Counting the bound states of the hyperbolic screened Coulomb potential

In the continuum in three dimensions, H = −½∇² + V(r) in atomic units, with V(r) = −0.1/sinh(0.1r). For E = 0, −0.02 and −0.08, limit the number N(ℓ) of levels below E with angular momentum ℓ, and the total Σ(2ℓ + 1)N(ℓ).

Limits and their constants are rounded outwards to the digits shown (lower ones down, upper ones up), before being turned into whole counts. The tables' limits and the percentages come from the printed numbers.

In t = ln r, N(ℓ) counts the levels of −d²/dt² − q below −λ², where λ = ℓ + ½ and q = r²(E − V)/0.5. At E = 0, q = 0.2r²/sinh(0.1r), which peaks at r ≈ 19. As q ≤ 22.1 ≤ 5.5², only ℓ ≤ 4 can count (Hardy). Each nodal interval needs its own share of ∫q₊^p dt, where q₊ = max(q, 0) (Bargmann for p = 1, otherwise Glaser–Martin–Grosse–Thirring):
∫q₊ dt ≈ 49.348, times 1/2, gives N ≤ 24.68/λ
∫q₊² dt ≈ 721.23, times 3/16, gives N ≤ 135.3/λ³
∫q₊⁴ dt ≈ 240060, times 945/8192, gives N ≤ 27700/λ⁷
∫√q₊ dt ≈ 16.583, times 2/π, gives N ≤ 10.56, as V is monotonic (Calogero–Cohn)
Solvable wells in t, with y ∝ r^b, give both limits. Morse's c + A(2y − y²) has ⌈(√A − √(λ² − c))/|b| − ½⌉ levels. Pöschl and Teller's c + Ay/(1 + y)² has ⌈(√(A + b²/4) − 2√(λ² − c))/b − ½⌉ levels. A negative count means none. Interval arithmetic proves:
(a) Aimed at ℓ = 3, y = √(r/19) allows q ≥ −35.7 + 57(2y − y²), so N ≥ ⌈14.599 − 2√(λ² + 35.7)⌉.
(b) Aimed at ℓ = 0, y = r/21 allows q ≥ 21(2y − y²), so N ≥ ⌈4.082 − λ⌉.
(c) Aimed at ℓ = 3, y = (r/18)^(5/2) allows q ≤ 8.25 + 60y/(1 + y)², so N ≤ ⌈2.639 − 4√(λ² − 8.25)/5⌉ for λ² > 8.25.
(d) Aimed at ℓ = 0, y = (r/12)^(3/2) allows q ≤ 0.17 + 112y/(1 + y)², so N ≤ ⌈6.574 − 4√(λ² − 0.17)/3⌉.
The table has the three integral limits that depend on λ, which are to be rounded down, and the lettered ones, which are to be rounded up. Then come the range that all the limits prove, Calogero and Cohn's included, and the true N from a validated node count.
ℓ | p=1 | p=2 | p=4 | (a) | (b) | (c) | (d) | proved | N
0 | 49.4 | 1090 | 3550000 | 2.60 | 3.58 | none | 6.20 | 4–7 | 5
1 | 16.5 | 40.1 | 1630 | 2.27 | 2.58 | none | 4.66 | 3–5 | 4
2 | 9.88 | 8.66 | 45.4 | 1.64 | 1.58 | none | 3.29 | 2–4 | 2
3 | 7.06 | 3.16 | 4.31 | 0.74 | 0.58 | 1.04 | 1.94 | 1–2 | 1
4 | 5.49 | 1.49 | 0.75 | −0.37 | −0.42 | −0.13 | 0.60 | 0 | 0
The total, 34, is bracketed by 4 + 9 + 10 + 7 = 30 and 7 + 15 + 20 + 14 = 56. For ℓ ≤ 4, Bargmann alone allows 236, and all the integrals 101. Numerically, as λ rises from ½, N drops at λ ≈ 0.743, 1.602, 2.475, 3.362 and 4.263. These have Σλ ≈ 12.445 and Σλ³ ≈ 135.16, which are 50% and 99.9% of their Lieb–Thirring limits, 24.68 and 135.3.

At E = −0.02, q = 0.04r²(5/sinh(0.1r) − 1), which peaks at r ≈ 12 and vanishes at 23.1. As q ≤ 13.34 ≤ 4.5², only ℓ ≤ 3 can count. The integrals are about 25.499, 224.99, 27308 and 11.083, so N ≤ 12.75/λ, 42.19/λ³, 3151/λ⁷ and 7.06.
(a) Aimed at ℓ = 0, y = r/11 allows q ≥ −0.16 + 12(2y − y²), so N ≥ ⌈2.964 − √(λ² + 0.16)⌉.
(b) Aimed at ℓ = 2, y = (r/10)^(5/2) allows q ≤ 3.61 + 44y/(1 + y)², so N ≤ ⌈2.200 − 4√(λ² − 3.61)/5⌉ for λ² > 3.61.
(c) Aimed at ℓ = 0, y = (r/10)^(3/4) allows q ≤ 14(2y − y²), so N ≤ ⌈4.489 − 4λ/3⌉.
ℓ | p=1 | p=2 | p=4 | (a) | (b) | (c) | proved | N
0 | 25.5 | 338 | 404000 | 2.32 | none | 3.83 | 3–4 | 3
1 | 8.50 | 12.6 | 185 | 1.41 | none | 2.49 | 2–3 | 2
2 | 5.10 | 2.71 | 5.17 | 0.43 | 0.91 | 1.16 | 1 | 1
3 | 3.65 | 0.99 | 0.49 | −0.56 | −0.15 | −0.17 | 0 | 0
The total, 14, is bracketed by 3 + 6 + 5 = 14 and 4 + 9 + 5 = 18.

At E = −0.08, q = 0.04r²(5/sinh(0.1r) − 4), which peaks at r ≈ 5.4 and vanishes at 10.5. As q ≤ 5.63 ≤ 2.5², only ℓ ≤ 1 can count. The integrals are about 10.985, 41.009, 887.45 and 7.3189, so N ≤ 5.493/λ, 7.690/λ³, 102.4/λ⁷ and 4.66.
(a) Aimed at ℓ = 0, y = r/5 allows q ≥ −0.08 + 5.3(2y − y²), so N ≥ ⌈1.802 − √(λ² + 0.08)⌉.
(b) Aimed at ℓ = 1, y = r/5.8 allows q ≤ 0.45 + 5.3(2y − y²), so N ≤ ⌈1.803 − √(λ² − 0.45)⌉ for λ² > 0.45.
(c) Aimed at ℓ = 0, y = r/6.3 allows q ≤ 6.3(2y − y²), so N ≤ ⌈2.010 − λ⌉.
ℓ | p=1 | p=2 | p=4 | (a) | (b) | (c) | proved | N
0 | 10.99 | 61.6 | 13200 | 1.22 | none | 1.51 | 2 | 2
1 | 3.67 | 2.28 | 5.994 | 0.27 | 0.47 | 0.51 | 1 | 1
The total is exactly 2 + 3 = 5.